A conformal image of the disc, of degree 9 and with twofold symmetry

The region is the image of |z| < 1 under f = z + z³/4 + z⁵/10 + z⁷/14 + z⁹/36. Bound the lowest eigenvalue λ of the continuum −∇² with a hard wall.

Bounds are rounded outwards (lower ones down, upper ones up). Gaps and percentages come from the printed bounds.

Here f′ = 1 + 3z²/4 + z⁴/2 + z⁶/2 + z⁸/4. As (1 − z²)f′ = 1 − z²/4 − z⁴/4 − z⁸/4 − z¹⁰/4 has a positive real part, f is close-to-convex and so one-to-one (Kaplan). Pulled back to the disc, with z = r exp(iθ), the problem is −∇²ψ = λ|f′|²ψ. The area is π(1 + 3/16 + 1/20 + 1/28 + 1/144) ≤ 1.28016π, so with j = 2.4048255…, Faber–Krahn gives λ ≥ j²/1.28016 ≥ 4.517. The trial state 1 − r² gives λ ≤ 1/(1/6 + 3/320 + 1/840 + 1/2016 + 1/15840) ≤ 5.625. The torsion function solves −∇²w₁ = |f′|² term by term:

source | term of w₁ | ∫source×w₁/π
1 | (1 − r²)/4 | 0.140092
9r⁴/16 | (1 − r⁶)/64 | 0.013671
r⁸/4 | (1 − r¹⁰)/400 | 0.002482
r¹²/4 | (1 − r¹⁴)/784 | 0.001347
r¹⁶/16 | (1 − r¹⁸)/5184 | 0.000211
3r²/2 × cos 2θ | (r² − r⁴)/8 × cos 2θ | 0.010107
3r⁶/4 × cos 2θ | (r² − r⁸)/80 × cos 2θ | 0.002091
r¹⁰/2 × cos 2θ | (r² − r¹²)/280 × cos 2θ | 0.000763
r¹⁴/4 × cos 2θ | (r² − r¹⁶)/1008 × cos 2θ | 0.000241
r⁴ × cos 4θ | (r⁴ − r⁶)/20 × cos 4θ | 0.001238
3r⁸/4 × cos 4θ | (r⁴ − r¹⁰)/112 × cos 4θ | 0.000509
r¹²/4 × cos 4θ | (r⁴ − r¹⁴)/720 × cos 4θ | 0.000107
r⁶ × cos 6θ | (r⁶ − r⁸)/28 × cos 6θ | 0.000393
3r¹⁰/8 × cos 6θ | (r⁶ − r¹²)/288 × cos 6θ | 0.000092
r⁸/2 × cos 8θ | (r⁸ − r¹⁰)/72 × cos 8θ | 0.000039

The last column adds up to m₁ ≤ 0.17339. The disc with the same torsional rigidity πm₁ has a lower level (Kohler-Jobin), so λ ≥ j²/√(8m₁) ≥ 4.9103. Iterate −∇²wₙ₊₁ = |f′|²wₙ exactly, with mₙ = ∫|f′|²wₙ/π and m₀ = area/π. Then wₙ has the energy m₂ₙ₋₁/m₂ₙ, an upper bound, and the variance m₂ₙ₋₂/m₂ₙ − (m₂ₙ₋₁/m₂ₙ)². From below, Payne–Rayner's (∫ψ)² ≥ (4π/λ)∫ψ² gives λ²ⁿ⁺¹ ≥ 4/m₂ₙ, and Temple can use λ₂ ≥ 9.03, twice Faber–Krahn's bound (Krahn–Szegő).

n | m₂ₙ₋₁ | m₂ₙ | variance | Payne–Rayner | Temple | upper | Temple's gap/upper | time so far
1 | 0.1733841 | 0.03127185 | 10.196 | 5.0385 | 2.619 | 5.545 | 53% | 5 ms
2 | 0.005840140 | 0.001098804 | 0.21 | 5.1549 | 5.258 | 5.315 | 1.1% | 30 ms
3 | 0.0002071480 | 3.907505×10⁻⁵ | 0.0167 | 5.1968 | 5.2968 | 5.3013 | 0.085% | 80 ms

The best mixtures of the first two, three and four iterates put λ in [5.273, 5.305], [5.29931, 5.29986] and [5.299821, 5.299824]. Against the last upper bound, Faber–Krahn is 15% too low, and Kohler-Jobin 7.3%.